A one-dimensional mixture of one Bose gas and two Fermi gases with contact repulsion

Spinless particles fill an infinite line, with ħ = 1, total density 1 and pair potentials λc δ(x − x′). We bound the ground-state energy per particle, E, at λ = 0.05, 0.1, 0.5 and 2.

Species | Density | Mass | c with A | c with B | c with C
A (boson) | 0.4 | 1 | 8 | 1 | 4
B (fermion) | 0.4 | 5 | 1 | – | 2
C (fermion) | 0.2 | 1 | 4 | 2 | –

Bounds on E and e(γ) are rounded outwards (lower ones down, upper ones up). Gaps come from the printed numbers.

A Lieb–Liniger gas of density n, inverse mass μ and coupling g has the energy density μn³e(γ)/2, with γ = g/(μn). Here e rises from γ at weak coupling to π²/3, and is enclosed from its integral equation, at the unrounded γ. The lowest state of any symmetry is bosonic, so this is a lower bound for any set of species that share μ and g. Split H into such pieces, where the μ's of those that hold a species add to at most its 1/mass, and the g's of those that hold a pair to at most its λc. The pieces' energies add to a lower bound. Like fermions never meet, so their coupling counts as ∞.

λ | Piece | n | μ | g | γ | e(γ) ≥ | Energy
0.05 | ABC | 1 | 0.035 | 0.05 | 1.43 | 0.8327 | 0.01457
0.05 | AC | 0.6 | 0.24 | 0.15 | 1.04 | 0.6593 | 0.01709
0.05 | BC | 0.6 | 0.014 | 0.05 | 5.95 | 1.912 | 0.00289
0.05 | A | 0.4 | 0.725 | 0.2 | 0.690 | 0.4769 | 0.01106
0.05 | B | 0.4 | 0.151 | ∞ | ∞ | 3.289 | 0.01589
0.05 | C | 0.2 | 0.711 | ∞ | ∞ | 3.289 | 0.00935
So E ≥ 0.0708.
0.1 | ABC | 1 | 0.065 | 0.1 | 1.54 | 0.8778 | 0.02853
0.1 | AC | 0.6 | 0.37 | 0.3 | 1.35 | 0.8000 | 0.03197
0.1 | BC | 0.6 | 0.027 | 0.1 | 6.17 | 1.941 | 0.00566
0.1 | A | 0.4 | 0.565 | 0.4 | 1.77 | 0.9675 | 0.01749
0.1 | B | 0.4 | 0.108 | ∞ | ∞ | 3.289 | 0.01137
0.1 | C | 0.2 | 0.538 | ∞ | ∞ | 3.289 | 0.00708
So E ≥ 0.1021.
0.5 | ABC | 1 | 0.15 | 0.5 | 3.33 | 1.435 | 0.1076
0.5 | AC | 0.6 | 0.61 | 1.5 | 4.10 | 1.604 | 0.1057
0.5 | BC | 0.6 | 0.0473 | 0.5 | 17.6 | 2.660 | 0.0136
0.5 | A | 0.4 | 0.24 | 2 | 20.8 | 2.743 | 0.0211
0.5 | B | 0.4 | 0.0027 | ∞ | ∞ | 3.289 | 0.0003
0.5 | C | 0.2 | 0.1927 | ∞ | ∞ | 3.289 | 0.0025
So E ≥ 0.250.
2 | ABC | 1 | 0.2 | 2 | 10.0 | 2.310 | 0.2310
2 | AC | 0.6 | 0.8 | 6 | 12.5 | 2.461 | 0.2126
So E ≥ 0.443. Unused coupling: AA 8, BC 2.

From above, a group of species shares one Lieb–Liniger wavefunction, with μ averaged over its particles and g over its pairs. Groups that overlap are independent, and add the mean field λc n n′ for each two of their species. Separate domains divide the line; n is then the density inside one, and its energy is weighted by its share.

λ | Group | Domain (share) | n | μ | g | γ | e(γ) ≤ | Energy
0.05 | A | 1 (1) | 0.4 | 1 | 0.4 | 1.00 | 0.6393 | 0.02046
0.05 | B | 1 (1) | 0.4 | 0.2 | ∞ | ∞ | 3.290 | 0.02106
0.05 | C | 1 (1) | 0.2 | 1 | ∞ | ∞ | 3.290 | 0.01316
Mean field adds 0.03200, so E ≤ 0.0867.
0.1 | A | 1 (1) | 0.4 | 1 | 0.8 | 2.00 | 1.051 | 0.03363
0.1 | B | 1 (1) | 0.4 | 0.2 | ∞ | ∞ | 3.290 | 0.02106
0.1 | C | 1 (1) | 0.2 | 1 | ∞ | ∞ | 3.290 | 0.01316
Mean field adds 0.06400, so E ≤ 0.1319.
0.5 | A | 1 (1) | 0.4 | 1 | 4 | 10.0 | 2.311 | 0.0740
0.5 | B | 1 (1) | 0.4 | 0.2 | ∞ | ∞ | 3.290 | 0.0211
0.5 | C | 1 (1) | 0.2 | 1 | ∞ | ∞ | 3.290 | 0.0132
Mean field adds 0.3200, so E ≤ 0.429.
2 | A | 1 (0.72) | 5/9 | 1 | 16 | 28.8 | 2.879 | 0.1777
2 | B | 1 (0.72) | 5/9 | 0.2 | ∞ | ∞ | 3.290 | 0.0406
2 | C | 2 (0.28) | 5/7 | 1 | ∞ | ∞ | 3.290 | 0.1679
Mean field adds 0.4444, so E ≤ 0.831.

Method | λ = 0.05 | λ = 0.1 | λ = 0.5 | λ = 2
E ≥, pieces of one species (0.02 s per λ) | 0.0546 | 0.0678 | 0.108 | 0.129
E ≥, pieces of up to two species (0.06 s) | 0.0689 | 0.0989 | 0.229 | 0.357
E ≥, pieces of up to three species (0.07 s) | 0.0708 | 0.1021 | 0.250 | 0.443
E ≤, all independent | 0.0867 | 0.1319 | 0.429 | 1.410
E ≤, one group | 1.1186 | 1.1186 | 1.119 | 1.119
E ≤, all apart | 0.3395 | 0.4235 | 0.691 | 0.867
E ≤, best grouping | 0.0867 | 0.1319 | 0.429 | 0.831
best gap/upper bound | 18% | 23% | 42% | 47%